Exactly solvable pieces for the spin-1/2 Heisenberg model on the triangular kagome lattice, J = (−1, 1/2)

Spins 1/2 sit on the infinite triangular kagome lattice (a kagome lattice with a small triangle set into each triangle). Its 2D cell has nine sites (A1 to A3, B1 to B6), and B5(0,−1) is B5 shifted by (0,−1) cells. Each cell's 18 bonds form two symmetry classes:
class 1, J₁ = −1: A1–B1, A1–B3, A1–B5(0,−1), A1–B6(0,−1), A2–B1, A2–B2, A2–B4, A2–B5, A3–B2, A3–B3, A3–B4(−1,0), A3–B6(−1,0) (making a connected net)
class 2, J₂ = 1/2: B1–B2, B1–B3, B2–B3, B4–B5, B4–B6, B5–B6 (making triangles)
H = Σ J Sᵢ·Sⱼ counts each bond once, with ħ = 1. Bound the ground-state energy per site, e.

Decimal bounds are rounded outwards (lower ones down, upper ones up). Gaps and percentages come from the printed numbers.

Let cₖ be the mean of ⟨S·S⟩ over class k. The classes have 4/3 and 2/3 bonds per site, so e = −(4/3)c₁ + (1/3)c₂. An operator inequality on a small piece, averaged over its symmetry copies, constrains c₁ and c₂ in any state. Minimizing e under such constraints gives a lower bound. A piece's sites are numbered as listed, and a sum of spins shares its letter with its quantum number.

Single bonds allow −3/4 ≤ c₁, c₂ ≤ 1/4, so e ≥ −7/12, with the optimum c = (1/4, −3/4).

Stars.
(a) On the two-arm star {B1, B2, B3}, K = S₂+S₃ and T = S₁+K give S₁·K = (1/2)T(T+1) − (1/2)K(K+1) − 3/8, with minimum −1 at (K, T) = (1, 1/2) (next 0 at (0, 1/2), then 1/2 at (1, 3/2)). Its two bonds of class 2 give 2c₂ ≥ −1, which the last optimum's −3/2 violates.
By c₁ ≤ 1/4 and (a), e = (4/3)(−c₁) + (1/6)(2c₂) ≥ −1/3 − 1/6 = −1/2, now at c = (1/4, −1/2).

Simplices.
(b) On the triangle {B1, B2, B3}, T = S₁+S₂+S₃ gives S₁·S₂ + S₁·S₃ + S₂·S₃ = (1/2)T(T+1) − 9/8, with minimum −3/4 at T = 1/2 (next 3/4 at 3/2). Its three bonds of class 2 give 3c₂ ≥ −3/4, which the last optimum's −3/2 violates.
By c₁ ≤ 1/4 and (b), e = (4/3)(−c₁) + (1/9)(3c₂) ≥ −1/3 − 1/12 = −5/12, now at c = (1/4, −1/4).

Complete multipartite pieces gain nothing, as c = (1/4, −1/4) still satisfies the one inequality kept for these pieces: 2c₁ + 2c₂ ≥ −2, from equal weights on the square {A1, B2, B1, B3} (opposite corners first).

Pieces with weighted inner bonds.
(c) On the triangle {A1, B1, B3}, K = S₂+S₃ and T = S₁+K give −2S₁·K + S₂·S₃ = −T(T+1) + (3/2)K(K+1), with minimum −3/4 at (K, T) = (0, 1/2) and (1, 3/2) (next 9/4 at (1, 1/2)). Its bonds 1–2, 1–3 (class 1) and 2–3 (class 2), counted with their weights, give −4c₁ + c₂ ≥ −3/4, which the last optimum's −5/4 violates.
By (c), e = (1/3)(−4c₁ + c₂) ≥ −1/4, now at c = (1/8, −1/4).

Trial states give upper bounds.
Put all spins up. Then 0 of 12 and 0 of 6 bonds are antiparallel, so c = (1/4, 1/4) and e ≤ −1/4 = −0.25.

Each row keeps the pieces above it, except in the last column. Gaps run from the exact fractions above to the −1/4 of the collinear state, relative to its magnitude.
pieces added | inequalities kept for these pieces (the strongest for each left side) | e ≥ | gap | e ≥ from these and single bonds
single bonds | 4 | −0.5834 | 133% | −0.5834
stars | 5 | −0.5000 | 100% | −0.5000
simplices | 2 | −0.4167 | 67% | −0.4167
complete multipartite pieces | 1 | −0.4167 | 67% | −0.5834
pieces with weighted inner bonds | 20 | −0.2500 | 0% | −0.2500
Of the inequalities kept in all rows together, 24 aren't printed above, as no bound in the table needs them.

The bounds meet, so e = −1/4 and the collinear state is an exact ground state. With e ≤ −1/4, single bonds and the lettered inequalities force c₁ ≥ 0.125; c₂ ≥ −0.250.

Varying J₂ alone needs no new inequality. The bound is then a broken line:
J₂ | optimal c | e ≥
0 to 1/2 | (1/4, 1/4) | −1/3 + (1/6)J₂
1/2 to 2 | (1/8, −1/4) | −1/6 − (1/6)J₂
From J₂ = 0 to 1/2 the bound equals the energy of the collinear state, which is therefore a ground state there.